The hyperfine ground state of a copper complex with 24 nuclei

A spin 1/2, S₁, has H = Σ A S₁·I (model values, MHz) with 4 × ³⁵Cl (I = 3/2, A = 40), 2 × ³⁵Cl (I = 3/2, A = 30), 4 × ³¹P (I = 1/2, A = 24), 4 × ³⁵Cl (I = 3/2, A = 12), 8 × ³¹P (I = 1/2, A = 5), 1 × ¹H (I = 1/2, A = 1) and 1 × ⁶³Cu (I = 3/2, A = −60). Bound the lowest energy E₀.

Bounds are rounded outwards (lower ones down, upper ones up), term by term in the sums for δ. Errors come from the printed bounds.

E₀ is at least the sum of the minima of H's parts, and for spins a ≤ b a dot product lies between −a(b+1) and ab. Nucleus by nucleus, E₀ ≥ −4×40×(1/2)×(3/2 + 1) − 2×30×(1/2)×(3/2 + 1) − 4×24×(1/2)×(1/2 + 1) − 4×12×(1/2)×(3/2 + 1) − 8×5×(1/2)×(1/2 + 1) − 1×(1/2)×(1/2 + 1) − 60×(1/2)×(3/2) = −482.75.

Call the groups' total spins S₂ to S₈. A star of bonds has no sign problem, so by Perron–Frobenius the ground state has each at its largest size, K = 4×3/2 = 6 for S₂, 2×3/2 = 3 for S₃, 4×1/2 = 2 for S₄, 4×3/2 = 6 for S₅, 8×1/2 = 4 for S₆, 1/2 for S₇ and 3/2 for S₈. Lieb–Mattis gives its total spin, S = |6 + 3 + 2 + 6 + 4 + 1/2 − 3/2 − 1/2| = 39/2. The collinear state gives E₀ ≤ −(1/2)×(40×6 + 30×3 + 24×2 + 12×6 + 5×4 + 1×1/2 + 60×3/2) = −280.25, and group by group E₀ ≥ −40×(1/2)×(6 + 1) − 30×(1/2)×(3 + 1) − 24×(1/2)×(2 + 1) − 12×(1/2)×(6 + 1) − 5×(1/2)×(4 + 1) − 1×(1/2)×(1/2 + 1) − 60×(1/2)×(3/2) = −336.25.

Slice the couplings into nested layers, each with one coupling to a sum of spins S(…):
  10 S₁·S₂ ≥ −10×(1/2)×(6 + 1) = −35
  6 S₁·S(2,3) ≥ −6×(1/2)×(9 + 1) = −30
  12 S₁·S(2,3,4) ≥ −12×(1/2)×(11 + 1) = −72
  7 S₁·S(2,3,4,5) ≥ −7×(1/2)×(17 + 1) = −63
  4 S₁·S(2…6) ≥ −4×(1/2)×(21 + 1) = −44
  S₁·S(2…7) ≥ −1×(1/2)×(43/2 + 1) = −11.25
  −60 S₁·S₈ ≥ −60×(1/2)×(3/2) = −45
So E₀ ≥ −300.25.

The negative couplings give at least −45, and the positive ones can be treated better. For spin 1/2 and A > 0 the ground state has every group up and the central spin down, mixed with single flip-flops. Its energy is −ΣAK/2 − δ, where the secular equation reads δ = Σ A²K/(2ΣAK + 2δ − A). Here 2ΣAK = 941 and A²K = 40²×6 = 9600, 30²×3 = 2700, 24²×2 = 1152, 12²×6 = 864, 5²×4 = 100, 1²×1/2 = 0.5. The right side falls with δ, so upper and lower bounds alternate, starting from half the largest A:
  δ ≤ 20 gives δ ≥ 9600/941 + 2700/951 + 1152/957 + 864/969 + 100/976 + 0.5/980 ≥ 10.2 + 2.83 + 1.2 + 0.89 + 0.1 + 0.0005 = 15.2205
  δ ≥ 15.2205 gives δ ≤ 9600/931.441 + 2700/941.441 + 1152/947.441 + 864/959.441 + 100/966.441 + 0.5/970.441 ≤ 10.31 + 2.87 + 1.22 + 0.91 + 0.11 + 0.0006 = 15.4206
  δ ≤ 15.4206 gives δ ≥ 9600/931.8412 + 2700/941.8412 + 1152/947.8412 + 864/959.8412 + 100/966.8412 + 0.5/970.8412 ≥ 10.302 + 2.866 + 1.215 + 0.9 + 0.103 + 0.0005 = 15.3865
  δ ≥ 15.3865 gives δ ≤ 9600/931.773 + 2700/941.773 + 1152/947.773 + 864/959.773 + 100/966.773 + 0.5/970.773 ≤ 10.303 + 2.867 + 1.216 + 0.901 + 0.104 + 0.0006 = 15.3916
So E₀ ≥ −45 − (941/4 + 15.3916) = −295.6416.

From above, couple spins of sizes a and b to c (a ⊗ b → c), step by step. In a coupled state Sᵢ acts as gᵢS(X) (projection theorem), with g = 1 at first. Joining X to Y adds the energy G times the product S(X)·S(Y), where G = Σ A gᵢgⱼ over the bonds between them:
  Align S(1,8) to 2: g = 1/4 for spin 1/2 and 3/4 for spin 3/2, inner bonds −60×0.75 = −45.
  Align S(2,3,4,5) to 17: g = 2/17 for spin 2, 3/17 for spin 3 and 6/17 for spin 6.
  Align S(6,7) to 9/2: g = 1/9 for spin 1/2 and 8/9 for spin 4.
  S(1,8) with S(2,3,4,5), 2 ⊗ 17 → 15: product (240 − 6 − 306)/2 = −36, G = 40×(1/4)×(6/17) + 30×(3/17)×(1/4) + 24×(2/17)×(1/4) + 12×(1/4)×(6/17) = 225/34, energy −4050/17; g scales by (6 − 36)/240 = −1/8 and 9/8.
  S(1…5,8) with S(6,7), 15 ⊗ 9/2 → 39/2: product (399.75 − 240 − 24.75)/2 = 67.5, G = 5×(−1/32)×(8/9) + 1×(−1/32)×(1/9) = −41/288, energy −615/64.
So E₀ ≤ −45 − 4050/17 − 615/64 < −292.84, with S = 39/2.

Diagonalizing 258 states certifies −295.48 ≤ E₀ ≤ −295.47 MHz. Measured from the upper end, and relative to the 15.22 that it gains below the collinear state, the errors are 1230% for nuclei, 268% for groups, 31% for layers, 1.1% for δ and 17% for the coupled state. At total Sᶻ = 39/2, ⟨Sᶻ⟩ ≈ −0.466 for S₁, 5.925 for S₂, 2.975 for S₃, 1.988 for S₄, 5.988 for S₅, 3.998 for S₆, 0.500 for S₇ and −1.407 for S₈, which add up to it apart from rounding.